Building the Kantorovich potential of five electrons on 9 sites of a square lattice

A finite lattice model has five electrons, at most one per site. The sites are A (1,0), B (2,1), C (3,1), D (0,2), E (1,2), F (2,2), G (3,2), H (0,3), J (1,3):

    A
      B C
  D E F G
  H J

The Coulomb pair energy 60/r is rounded to w = 60, 42, 30, 27, 21, 20, 19, 17 at squared distances r² = 1, 2, 4, 5, 8, 9, 10, 13. The mean occupations are ρ = A 0.9, B 0.8, C 0.6, D 0.7, E 0.6, F 0.4, G 0.3, H 0.4, J 0.3. A plan is a mixture of configurations (lists of occupied sites) with these means, and V is the least mean repulsion of any plan. No quantum state with these occupations has less.

The pair energies are
   B  C  D  E  F  G  H  J
A 42 27 27 30 27 21 19 20
B    60 27 42 60 42 21 27
C       19 27 42 60 17 21
D          60 30 20 60 42
E             60 30 42 60
F                60 27 42
G                   19 27
H                      60

Given any potential u on the sites, call a configuration's repulsion minus its sum of u its net energy. If c is the lowest of the 126 net energies, averaging gives V ≥ c + Σ u_i ρ_i. Start from the Fermi–Amaldi potential, 4/5 of Σ_{j≠i} w_ij ρ_j, rounded: u = A 94, B 137, C 120, D 118, E 149, F 157, G 128, H 117, J 133. The lowest is ACDFJ, with c = 297 − 94 − 120 − 118 − 157 − 133 = −325, so V ≥ −325 + 626.1 = 301.1.

If every lowest configuration has at most k electrons in a set S, but ρ(S) > k, raising u on S by δ gains δ(ρ(S) − k), until a fuller configuration ties. Each step scans many sets for an S with a large gain. It lists the configurations that are lowest, then one that ties with them soonest and its present net energy.
1. S = ABCDE has ρ = 3.6 but gets 3 from ACDFJ. ABCDE has 5 there, at 361 − 94 − 137 − 120 − 118 − 149 = −257, so δ = 68/2 = 34. Now u = (128, 171, 154, 152, 183, 157, 128, 117, 133), c = −427, V ≥ 321.5.
2. S = BF has ρ = 1.2 but gets 1 from ABCDE, ACDFJ. ABCDF has 2 there, at 361 − 128 − 171 − 154 − 152 − 157 = −401, so δ = 26. Now u = (128, 197, 154, 152, 183, 183, 128, 117, 133), c = −453, V ≥ 326.7.
3. S = DGH has ρ = 1.4 but gets 1 from ABCDE, ABCDF, ACDFJ. ABDEG has 2 there, at 341 − 128 − 197 − 152 − 183 − 128 = −447, so δ = 6. Now u = (128, 197, 154, 158, 183, 183, 134, 123, 133), c = −459, V ≥ 329.1.
4. S = BDEFHJ has ρ = 3.2 but gets 3 from ABCDE, ABCDF, ABDEG, ACDFJ. ABDFJ has 4 there, at 344 − 128 − 197 − 158 − 183 − 133 = −455, so δ = 4. Now u = (128, 201, 154, 162, 187, 187, 134, 127, 137), c = −471, V ≥ 329.9.
5. S = H has ρ = 0.4 but gets none from ABCDE, ABCDF, ABDEG, ABDFJ, ACDFJ, BCDFJ. ABCEH has 1 there, at 327 − 128 − 201 − 154 − 187 − 127 = −470, so δ = 1. Now u = (128, 201, 154, 162, 187, 187, 134, 128, 137), c = −471, V ≥ 330.3.
6. S = DH has ρ = 1.1 but gets 1 from ABCDE, ABCDF, ABCEH, ABDEG, ABDFJ, ACDFJ, BCDFJ. BCDFH has 2 there, at 363 − 201 − 154 − 162 − 187 − 128 = −469, so δ = 2. Now u = (128, 201, 154, 164, 187, 187, 134, 130, 137), c = −473, V ≥ 330.5.

The lowest configurations can now be mixed into ρ, and such a plan attains the bound:
probability | configuration | repulsion | sum of u
0.3 | ABCEH | 42 + 27 + 30 + 19 + 60 + 42 + 21 + 27 + 17 + 42 = 327 | 800
0.3 | ABDEG | 42 + 27 + 30 + 21 + 27 + 42 + 42 + 60 + 20 + 30 = 341 | 814
0.2 | ACDFJ | 27 + 27 + 27 + 20 + 19 + 42 + 21 + 30 + 42 + 42 = 297 | 770
0.1 | ABDFJ | 42 + 27 + 27 + 20 + 27 + 60 + 27 + 30 + 42 + 42 = 344 | 817
0.1 | BCDFH | 60 + 27 + 60 + 21 + 19 + 42 + 17 + 30 + 60 + 27 = 363 | 836
Hence V = 0.3·327 + 0.3·341 + 0.2·297 + 0.1·344 + 0.1·363 = 330.5, which is 60.73 below the mean field, Σ_{i<j} w_ij ρ_i ρ_j = 391.23. Relative to that 60.73, the gap was 48% initially, 15% after step 1, 2.3% after step 3 and 0.33% after step 5.

A state with this density exceeds V by its mean net energy above c. The next configurations are ABCDJ (1 above), ABEGH (1 above), ACDEF (2 above), ABDFH (3 above), ABDGJ (4 above) and ACDFH (5 above), which ties with one other. So any state with this density, quantum or classical, whose repulsion is at most 330.6 has at least 90% of its probability on the eight lowest ones.